Casimir bounds for Fe₅ as a sulfide-bridged cubane with a dangling site

Sites 1, 2, 3 are Fe²⁺ (s = 2); sites 4, 5 are Fe³⁺ (s = 5/2). H = Σ J Sᵢ·Sⱼ over 7 bonds (model values, cm⁻¹):
J = 400 on 4–5
J = 100 on 1–4, 2–4, 3–4
J = 50 on 1–2, 1–3, 2–3
Bound E₀, the lowest of its 4500 energies, by splitting H into solvable pieces.

Bounds are rounded outwards (lower ones down, upper ones up). Gaps, the slack and its shares come from the printed numbers.

If H is a sum of pieces, E₀ is at least the sum of their lowest eigenvalues. S(A) sums the spins on the sites A, so S(A)² = Σ s(s+1) + 2Σ Sᵢ·Sⱼ. Two such spins of sizes a and b, coupled to c (written a ⊗ b → c), have S(A)·S(B) = [c(c+1) − a(a+1) − b(b+1)]/2. Images are under the 6 symmetries generated by (2 3) and (1 2).

Minimizing each bond, E₀ ≥ −3×50×2×(2 + 1) − 3×100×2×(5/2 + 1) − 400×(5/2)×(5/2 + 1) = −6500. That would need S₄·S(1,2,3,5) = −3×7 − 8.75 = −29.75, below its minimum −23.75.

A star is a site with some of its neighbours. A linear program shares the couplings among stars:
  25 S₁·S(2,3) ≥ −25×2×(4 + 1) = −250; likewise S₂·S(1,3) and S₃·S(1,2)
  100 S₄·S(1,5) ≥ −100×(5/2)×(9/2 + 1) = −1375; likewise S₄·S(2,5) and S₄·S(3,5)
  100 S₄·S₅ ≥ −100×(5/2)×(5/2 + 1) = −875
Pairs in several pieces get their full J: 2×25 = 50 on 1–2; 4×100 = 400 on 4–5 (and pairs equivalent by symmetry). So E₀ ≥ −3×250 − 3×1375 − 875 = −5750. No weights do better: ⟨Sᵢ·Sⱼ⟩ = −5 on 1–2, 1–3, 1–4, 2–3, 2–4, 3–4; −8.75 on 4–5 obeys all such inequalities at this energy. But it makes S(1,2,3,4)² = 26.75 + 2×(−6×5) = −33.25, below its minimum 0.75.

Adding triangles and tetrahedra:
  25 S(1,2,3,4)² ≥ 25×(1/2)×(3/2) = 18.75
  50 S₄·S(1,5) ≥ −50×(5/2)×(9/2 + 1) = −687.5; likewise S₄·S(2,5) and S₄·S(3,5)
  250 S₄·S₅ ≥ −250×(5/2)×(5/2 + 1) = −2187.5
Pairs in several pieces get their full J: 2×50 = 100 on 1–4; 250 + 3×50 = 400 on 4–5 (and pairs equivalent by symmetry). Subtract the squares' s(s+1) terms, 75×6 + 25×8.75 = 668.75. So E₀ ≥ 18.75 − 3×687.5 − 2187.5 − 668.75 = −4900. Bicliques such as S(1,2)·S(3,4) gain nothing.

S(A)², S(B)² and S(A)·S(B) commute, so mixed pieces are solvable too, bonded or not:
  100 S₄·S(1,2,3,5) + (50/3) S(1,2,3,5)² is least at 5/2 ⊗ 15/2 → 5: 100×(−85/4) + (50/3)×(255/4) = −2125/2
  −(100/3) S₅·S(1,2,3) + (25/3) S(1,2,3)² is least at 5/2 ⊗ 5 → 15/2: −(100/3)×(25/2) + (25/3)×30 = −500/3
  300 S₄·S₅ ≥ −300×(5/2)×(5/2 + 1) = −2625
Pairs in several pieces get their full J: 100/3 + 50/3 = 50 on 1–2; 100/3 − 100/3 = 0 on 1–5; 300 + 100 = 400 on 4–5. Subtract the squares' s(s+1) terms, (50/3)×(35/4) + 75×6 = 3575/6. So E₀ ≥ −2125/2 − 500/3 − 2625 − 3575/6 = −4450.

Any state's mean energy bounds E₀ from above. A collinear state with 4 down frustrates 1–2, 1–3, 2–3 and gives −2500 − 3×500 + 3×200 = −3400. In a coupled state Sᵢ acts as gᵢS(A) (projection theorem), with g = 1 at first. Joining A to B adds the energy K times the product S(A)·S(B), where K = Σ J gᵢgⱼ over the bonds between them:
  Align S(3,5) to 9/2: g = 4/9 for s = 2 and 5/9 for s = 5/2.
  S₁ with S₂, 2 ⊗ 2 → 1: product (2 − 6 − 6)/2 = −5, K = 50, energy −250; g scales by 1/2 and 1/2.
  S(3,5) with S₄, 9/2 ⊗ 5/2 → 2: product (6 − 24.75 − 8.75)/2 = −13.75, K = 100×(4/9) + 400×(5/9) = 800/3, energy −11000/3; g scales by (24.75 − 13.75)/6 = 11/6 and −5/6.
  S(1,2) with S(3,4,5), 1 ⊗ 2 → 3: product (12 − 2 − 6)/2 = 2, K = 2×50×(1/2)×(22/27) + 2×100×(−5/6)×(1/2) = −1150/27, energy −2300/27.
So E₀ ≤ −250 − 11000/3 − 2300/27 < −4001.8, with S = 3.

method | certified E₀ | relative gap to −4164.7
7 bonds | ≥ −6500.0 | 56%
+ 23 stars | ≥ −5750.0 | 38%
+ 5 triangles and tetrahedra | ≥ −4900.0 | 18%
+ 3 bicliques | ≥ −4900.0 | 18%
3 pieces as above | ≥ −4450.0 | 6.9%
SDP, ⟨O†O⟩ ≥ 0 for O linear in the spins (4 moments, <0.1 s) | ≥ −4825.1 | 16%
SDP, O quadratic (20 moments, <0.1 s) | ≥ −4175.1 | 0.25%
collinear | ≤ −3400.0 | 18%
coupled | ≤ −4001.8 | 3.9%
diagonalization (blocks ≤ 85, <0.1 s) | −4164.8 to −4164.7 | 0

Uncertified ⟨Sᵢ·Sⱼ⟩, averaged over images, in one of the degenerate ground states (coupled state in brackets): 0.33 (−1.12) on 1–2, −3.25 (−2.59) on 1–4, −8.10 (−7.64) on 4–5. The last split's slack, −4164.7 + 4450 = 285.3, divides among its pieces by how far their means in that state (from unrounded correlations) exceed their minima:
piece | mean | minimum | share with images
300 S₄·S₅ | −2431 | −2625 | 68%
100 S₄·S(1,2,3,5) + (50/3) S(1,2,3,5)² | −1002 | −1062.5 | 21%
−(100/3) S₅·S(1,2,3) + (25/3) S(1,2,3)² | −136 | −500/3 | 11%

Diagonalization finds S = 4 for the ground state, not the coupled state's 3. It puts other total spins, led by 3, above −4154.8, so at least 9.9 cm⁻¹ higher.